Building a superpotential for the Lorentzian-screened Coulomb potential, one function at a time

In the continuum in three dimensions, H = −½∇² + V(r) in atomic units, with V(r) = −1/(r(1 + 0.0005r²)). Bound the lowest level E with ℓ = 3 by factorizing H. Errors are relative to the binding energy.

Bounds are rounded outwards (lower ones down, upper ones up). Errors come from the printed numbers, unless stated otherwise.

For ℓ = 3 and any φ(r), let A = d/dr − 4/r + φ. On reduced radial functions H = ½A†A + L, where L = V + ½(φ′ + 8φ/r − φ²), so E ≥ inf L (Barta), as A†A ≥ 0. If the solution of Au = 0 has a finite norm and energy, it gives the upper bound ⟨L⟩. Maximizing inf L is a convex problem. Of 27 candidate terms, each step adds the one that does best and can be rounded and proved in interval arithmetic, with near ties going to the shorter formula. A few of the others, picked by rank, are compared with it, using unrounded and uncertified optima. The tables give each step's bounds, L at a few radii, and the time to round and prove the lower bound. Errors are measured from the middle of the node count's interval.

1. Alone, 1/(50 + r) leaves an error of 11%. Using e^(−0.02r) instead would make it 1.2 times as large, and using 1/√r instead would make it 2.2 times as large. With φ = 17/(50 + r), L = −1/(r(1 + 0.0005r²)) + 68/(r(50 + r)) − 153/(50 + r)² ≥ −0.0266, tightest at r ≈ 14. Here u = r⁴ (50 + r)⁻¹⁷.
2. Adding r/(2500 + r²) removes 98% of the error. That gain would be 99% as large with r e^(−0.0004r²), 71% with a constant and under 1% with 1/r. With φ = 13/(50 + r) + 12.46r/(2500 + r²), L = −1/(r(1 + 0.0005r²)) + 52/(r(50 + r)) + 56.07/(2500 + r²) − 91/(50 + r)² − 161.98r/((50 + r)(2500 + r²)) − 90.0858r²/(2500 + r²)² ≥ −0.024025, tightest at r ≈ 12 and 24. Here u = r⁴ (50 + r)⁻¹³ (2500 + r²)^(−6.23).
3. Adding r/√(100 + r²) removes 61% of the error. That gain would be 95% as large with r e^(−0.1r), 53% with r e^(−0.04r²) and under 1% with 1/r. With φ = 12.56/(50 + r) + 11.3r/(2500 + r²) + 0.01538r/√(100 + r²), φ′ = −12.56/(50 + r)² − 11.3(50 + r)(r − 50)/(2500 + r²)² + 1.538/(100 + r²)^(3/2) and L ≥ −0.023998, tightest at r ≈ 11 and 19.
4. Adding r e^(−0.0004r²) removes 82% of the error. That gain would be 77% as large with a constant. With φ = 12.534/(50 + r) + 17.5r/(2500 + r²) + 0.017r/√(100 + r²) − 0.0025467r e^(−0.0004r²), φ′ = −12.534/(50 + r)² − 17.5(50 + r)(r − 50)/(2500 + r²)² + 1.7/(100 + r²)^(3/2) + 0.00000203736(r² − 1250)e^(−0.0004r²) and L ≥ −0.0239839, tightest at r ≈ 13 and 24.
5. Adding 1/(5 + r) removes 44% of the error. That gain would be 93% as large with 1/√r. With φ = 11.6/(50 + r) + 16.74r/(2500 + r²) + 0.0292r/√(100 + r²) − 0.00239r e^(−0.0004r²) + 0.12494/(5 + r), φ′ = −11.6/(50 + r)² − 16.74(50 + r)(r − 50)/(2500 + r²)² + 2.92/(100 + r²)^(3/2) + 0.000001912(r² − 1250)e^(−0.0004r²) − 0.12494/(5 + r)² and L ≥ −0.0239825, tightest at r ≈ 14 and 23.

A validated node count gives −0.0239807079 < E < −0.0239807078.
step | lower | error | upper | error | L(6) | L(11) | L(16) | L(22) | L(30) | time
1 | −0.0266 | 11% | −0.02337 | 2.5% | −0.0101 | −0.0255 | −0.0261 | −0.0232 | −0.0186 | 20 ms
2 | −0.024025 | 0.18% | −0.02398039 | 0.0013% | −0.023214 | −0.024021 | −0.023996 | −0.024017 | −0.023928 | 40 ms
3 | −0.023998 | 0.072% | −0.02398032 | 0.0016% | −0.023974 | −0.023998 | −0.023995 | −0.023991 | −0.023791 | 0.1 s
4 | −0.0239839 | 0.013% | −0.0239807067 | 4.8×10⁻⁶% | −0.0239594 | −0.0239816 | −0.0239821 | −0.0239834 | −0.0239707 | 0.2 s
5 | −0.0239825 | 0.0075% | −0.02398070704 | 3.4×10⁻⁶% | −0.0239780 | −0.0239809 | −0.0239816 | −0.0239822 | −0.0239727 | 0.3 s

Refitting without one term multiplies the final unrounded error by 10 (1/(50 + r)), 14 (r/(2500 + r²)), 13 (r/√(100 + r²)), 7.4 (r e^(−0.0004r²)) and 1.9 (1/(5 + r)). At step 5 the dual optimum (uncertified), the lowest-energy distribution that these terms can't rule out, puts probabilities 0.0586, 0.5850, 0.3548 and 0.0016 at r ≈ 6.79, 13.5, 23.4 and 57.2. Its ⟨r⟩ ≈ 16.7 and ⟨V⟩ ≈ −0.0601 compare with the true 16.7 and −0.0601.